Replacing the long-range repulsion in a C₁₁H₁₁ non-Kekulé triradical with one square by a short-range lower bound

The molecule is C₁₁H₁₁, with the SMILES [CH2]C=CC([CH2])=CC1=CC([CH2])=C1. Its 11 carbons, numbered in that order, have one π orbital each, and the 11 bonds are 1–2–3–4–5, 6–7–8–9–10, 4–6, 7–11 and 9–11. The Hamiltonian is H = −t Σ hᵢⱼ + U Σ nᵢ↑nᵢ↓ + Σ Vᵢⱼ(nᵢ − 1)(nⱼ − 1), where hᵢⱼ = Σσ (c†ᵢσ cⱼσ + h.c.) hops along a bond. Here t = 2.4 eV and U = 11.13 eV. The geometry is idealized as flat, with bonds of 1.4 Å, regular rings, radial bonds from the rings and 120° angles in the chains; 1–2–3–4, 2–3–4–6, 3–4–6–7 and 4–6–7–11 are trans. The last sum has each pair of atoms once. At r Å apart, Vᵢⱼ is the Mataga–Nishimoto form U/(1 + Ur/14.4) rounded to 0.01 eV, which at the shortest distances gives 5.35 eV at 1.40 Å, 4.40 eV at 1.98 Å and 3.87 eV at 2.425 Å.

E₀ is the lowest energy of this finite Pariser–Parr–Pople model with 11 π electrons. How much of the repulsion can a short-range model keep, while staying below it as an operator?

Bounds are rounded outwards (lower ones down, upper ones up), and the uniform repulsion W is rounded down. Errors come from the printed numbers.

Up to one-body terms the repulsion is ½Σᵢⱼ Vᵢⱼnᵢnⱼ, with Vᵢᵢ = U. Some of its rows are:
atom 1: 11.13, 5.35, 3.87, 2.88, 2.62, 2.34, 1.95, 1.79, 1.56, 1.36, 1.65
atom 2: 5.35, 11.13, 5.35, 3.87, 3.52, 2.88, 2.34, 2.16, 1.82, 1.56, 1.92
atom 3: 3.87, 5.35, 11.13, 5.35, 3.87, 3.87, 2.88, 2.49, 2.09, 1.74, 2.29
atom 4: 2.88, 3.87, 5.35, 11.13, 5.35, 5.35, 3.87, 3.28, 2.59, 2.09, 2.83
atom 5: 2.62, 3.52, 3.87, 5.35, 11.13, 3.87, 3.52, 3.53, 2.64, 2.16, 2.64
atom 6: 2.34, 2.88, 3.87, 5.35, 3.87, 11.13, 5.35, 3.71, 3.08, 2.37, 3.71

Put xᵢ = nᵢ − 1, so that Σxᵢ = 0; all eigenvalues below are on such neutral vectors. If V − W is positive semidefinite on them, dropping ½x·(V − W)x can only lower the energy. This is Onsager's argument, and it leaves the repulsion W and a one-body potential. The simpler model's ground state, tried in the full H, also gives an upper bound. A uniform on-site W can be as large as V's least eigenvalue, 4.620 eV, whose charge pattern is (0.02, 0.06, −0.12, 0.31, −0.08, −0.35, 0.56, −0.37, 0.42, −0.10, −0.35). With W = 4.61 eV, the dropped term's mean in H's numerical ground state is spread over V's eigenvectors as follows.

eigenvalue v | ⟨x²⟩ along it | ½(v − 4.61)⟨x²⟩
4.620 | 0.4781 | 0.002
4.760 | 0.4735 | 0.036
5.152 | 0.4413 | 0.120
5.514 | 0.4184 | 0.189
6.467 | 0.2276 | 0.211
6.672 | 0.2625 | 0.271
7.358 | 0.2324 | 0.319
8.515 | 0.1501 | 0.293
11.269 | 0.0975 | 0.325
17.635 | 0.0303 | 0.197

A small semidefinite program then chooses, for each of three ranges, a W that is positive semidefinite on neutral vectors and makes that mean nearly least, and V − W ⪰ 0 is checked exactly after rounding. The table has each entry where some W isn't 0.

atom or pair | V | W on-site | W up to one bond | W up to two bonds
1 | 11.13 | 7.01 | 7.97 | 8.09
2 | 11.13 | 3.80 | 5.88 | 6.93
3 | 11.13 | 5.68 | 5.68 | 7.21
4 | 11.13 | 3.77 | 6.37 | 7.23
5 | 11.13 | 6.08 | 6.99 | 6.95
6 | 11.13 | 5.71 | 5.68 | 7.36
7 | 11.13 | 3.72 | 5.60 | 6.10
8 | 11.13 | 5.48 | 6.24 | 6.05
9 | 11.13 | 3.40 | 5.90 | 8.04
10 | 11.13 | 7.19 | 7.31 | 9.11
11 | 11.13 | 5.87 | 6.27 | 7.81
1–2 | 5.35 | 0 | 1.36 | 1.89
2–3 | 5.35 | 0 | 0.31 | 1.45
3–4 | 5.35 | 0 | 0.88 | 1.61
4–5 | 5.35 | 0 | 1.18 | 1.53
4–6 | 5.35 | 0 | 0.78 | 1.78
6–7 | 5.35 | 0 | 0.58 | 1.23
7–8 | 5.35 | 0 | 0.74 | 0.49
7–11 | 5.35 | 0 | 0.66 | 1.29
8–9 | 5.35 | 0 | 0.68 | 1.42
9–10 | 5.35 | 0 | 1.21 | 2.90
9–11 | 5.35 | 0 | 0.57 | 2.27
1–3 | 3.87 | 0 | 0 | 0.68
2–4 | 3.87 | 0 | 0 | 0.25
3–5 | 3.87 | 0 | 0 | 0.32
3–6 | 3.87 | 0 | 0 | 0.69
4–7 | 3.87 | 0 | 0 | 0.32
5–6 | 3.87 | 0 | 0 | 0.45
6–8 | 3.71 | 0 | 0 | −0.16
6–11 | 3.71 | 0 | 0 | 0.36
7–9 | 4.40 | 0 | 0 | 0.53
8–10 | 3.71 | 0 | 0 | 0.52
8–11 | 4.40 | 0 | 0 | 0.48
10–11 | 3.71 | 0 | 0 | 1.35

Each interacting model's energy is certified by Barta's inequality in Lieb's cone of spin-reflection-positive states, in about 0.9 s. The best determinant found, with Sᶻ = 3/2, gives −16.768 eV, which is 1.512 eV above the last row's upper bound. Errors are measured from that bound, as shares of this correlation energy.

W | largest eigenvalue of V − W | dropped term's mean in H's state | Σ⟨nᵢ↑nᵢ↓⟩ in the simpler model | E₀ ≥ | E₀ ≤ | lower bound's error
none (Hartree) | 17.64 | 8.444 | degenerate | −29.902 | – | 769%
uniform on-site | 13.03 | 1.963 | 1.66 | −20.514 | −17.949 | 148%
on-site | 12.61 | 1.432 | 1.57 | −19.882 | −18.071 | 106%
up to one bond | 9.79 | 0.726 | 1.49 | −19.058 | −18.220 | 51%
up to two bonds | 6.54 | 0.313 | 1.44 | −18.605 | −18.267 | 21%
all of V | 0.00 | 0.000 | 1.41 | −18.281 | −18.280 | –

Cutting V off in the fluctuations x, while keeping the one-body potential, isn't safe. Taking U alone or U and the bonds' Vᵢⱼ as W leaves least eigenvalues of −6.51 and −8.27 eV in V − W, and gives energies of about −12.684 and −18.051 eV, both above E₀.